The magnetization curve of a spin-½ Heisenberg strip with four sites, one pentagon and one pendant spin per cell

Each cell n ∈ ℤ has spins aₙ, bₙ, cₙ and dₙ of length ½ (ħ = 1), and

H = H₀ − h Sᶻ_total, with H₀ = Σₙ [1.5 aₙ·bₙ + aₙ·aₙ₊₁ + bₙ·cₙ + bₙ·dₙ + dₙ·bₙ₊₁].

Bound M, the ground state's Sᶻ per cell, for h ≥ 0.

Bounds on energies, M and h are rounded outwards (lower ones down, upper ones up). Widths come from the printed bounds.

Let e(h) be the ground-state energy per cell. At h = 2.7, the translates of

K = 0.8 a₁·b₁ + 0.7 a₂·b₂ + a₁·a₂ + b₁·c₁ + b₁·d₁ + d₁·b₂ − 1.4 aᶻ₁ − 1.3 aᶻ₂ − 1.7 bᶻ₁ − bᶻ₂ − 2.7 cᶻ₁ − 2.7 dᶻ₁

add up to H. The lowest sectors of K begin at −3.280 for total Sᶻ = 0 (20 states), −4.319 for 1 (15), −4.3381 for 2 (6) and −4.025 for 3 (1). So e(2.7) ≥ −4.339.

Below, L ≤ e comes in the same way from clusters of up to ten spins, with the best added operator that cancels between translates. These are separate certificates, which are not printed, and L(2.7) = −4.2889 improves on the bound from K. A matrix-product state with ⟨H₀⟩ ≤ ε and magnetization m (both rounded safely) gives e ≤ U = ε − hm, rounded up. Reversing all spins shows that M ≥ 0 for h > 0. A ground state at h is a trial state at h′, so (h′ − h)M ≤ U(h) − L(h′), and the best h′ on each side gives the last column. A cluster certificate proves M = 2 for h > 3.322.

h | ε | m | U | L | proved M
0 | −1.8085 | 0.511 | −1.8085 | −1.875 | within ±0.73
0.3 | −1.793 | 0.6553 | −1.9895 | −2.05 | 0.38 to 0.84
0.6 | −1.7263 | 0.7986 | −2.2054 | −2.245 | 0.55 to 0.95
0.9 | −1.5861 | 1 | −2.4861 | −2.4888 | 0.80 to 1.01
1.2 | −1.5861 | 1 | −2.7861 | −2.7885 | 0.991 to 1.002
1.5 | −1.5861 | 1 | −3.0861 | −3.0884 | 0.9955 to 1.0024
1.8 | −1.5861 | 1 | −3.3861 | −3.3883 | 0.9970 to 1.0032
2.1 | −1.5861 | 1 | −3.6861 | −3.6883 | 0.9977 to 1.0047
2.4 | −1.5861 | 1 | −3.9861 | −3.9883 | 0.998 to 1.010
2.7 | −1.5861 | 1 | −4.2861 | −4.2889 | 0.99 to 1.55
3 | 0.2004 | 1.633 | −4.6986 | −4.749 | 1.36 to 1.79
3.3 | 1.0859 | 1.9127 | −5.226 | −5.2334 | 1.59 to 1.997
3.6 | 1.375 | 2 | −5.825 | −5.825 | 2

The trial energy −1.5861 − h exceeds L(0.9) by at most 0.0027 and L(2.7) by at most 0.0028, so 1 − 0.0027/(h − 0.9) ≤ M ≤ 1 + 0.0028/(2.7 − h) in between. For 1.35 ≤ h ≤ 2.25, this keeps M within 0.994 to 1.007, where 1 is 1/2 of saturation. The trial state at h = 0.9 has, averaged over n, ⟨aᶻₙ⟩ = 0.294, ⟨bᶻₙ⟩ = −0.217, ⟨cᶻₙ⟩ = 0.467, ⟨dᶻₙ⟩ = 0.457, ⟨aₙ·bₙ⟩ = −0.579, ⟨aₙ·aₙ₊₁⟩ = 0.031, ⟨bₙ·cₙ⟩ = −0.279, ⟨bₙ·dₙ⟩ = −0.235 and ⟨dₙ·bₙ₊₁⟩ = −0.235.

At h = 1.8, the rows 0.9 and 2.7 give (−2.4888 + 3.3861)/0.9 ≤ M ≤ (−3.3861 + 4.2889)/0.9. That interval depends on the cluster (a run of sites in the order a₁, b₁, c₁, d₁, a₂, …) as follows.

best of up to three clusters of each length, by the sum of both L | L(0.9) | L(2.7) | M(1.8) | width, as a part of saturation | time
a₁…b₂ | −2.606 | −4.339 | 0.86 to 1.06 | 10% | 0.1 s
d₁…b₃ | −2.539 | −4.339 | 0.94 to 1.06 | 6.0% | 0.2 s
a₁…d₂ | −2.527 | −4.336 | 0.95 to 1.06 | 5.5% | 0.4 s
a₁…a₃ | −2.49 | −4.2915 | 0.995 to 1.006 | 0.55% | 1 s
first table (up to 10 spins) | −2.4888 | −4.2889 | 0.9970 to 1.0032 | 0.31% | 7 s

The rounded table can't prove an exactly flat plateau, but it limits how wide one can be. A state of magnetization M has ⟨H₀⟩ ≥ L + hM for every row of the first table. To be a ground state it must lie at or below every trial energy, which is possible only between the fields listed here for chosen values of M.

M | ⟨H₀⟩ ≥ | lowest h | highest h
0 | −1.875 | 0 | (−1.793 + 1.875)/0.6553 ≤ 0.13
1 | −1.5883 | (−1.5883 + 1.7263)/(1 − 0.7986) ≥ 0.68 | (0.2004 + 1.5883)/(1.633 − 1) ≤ 2.83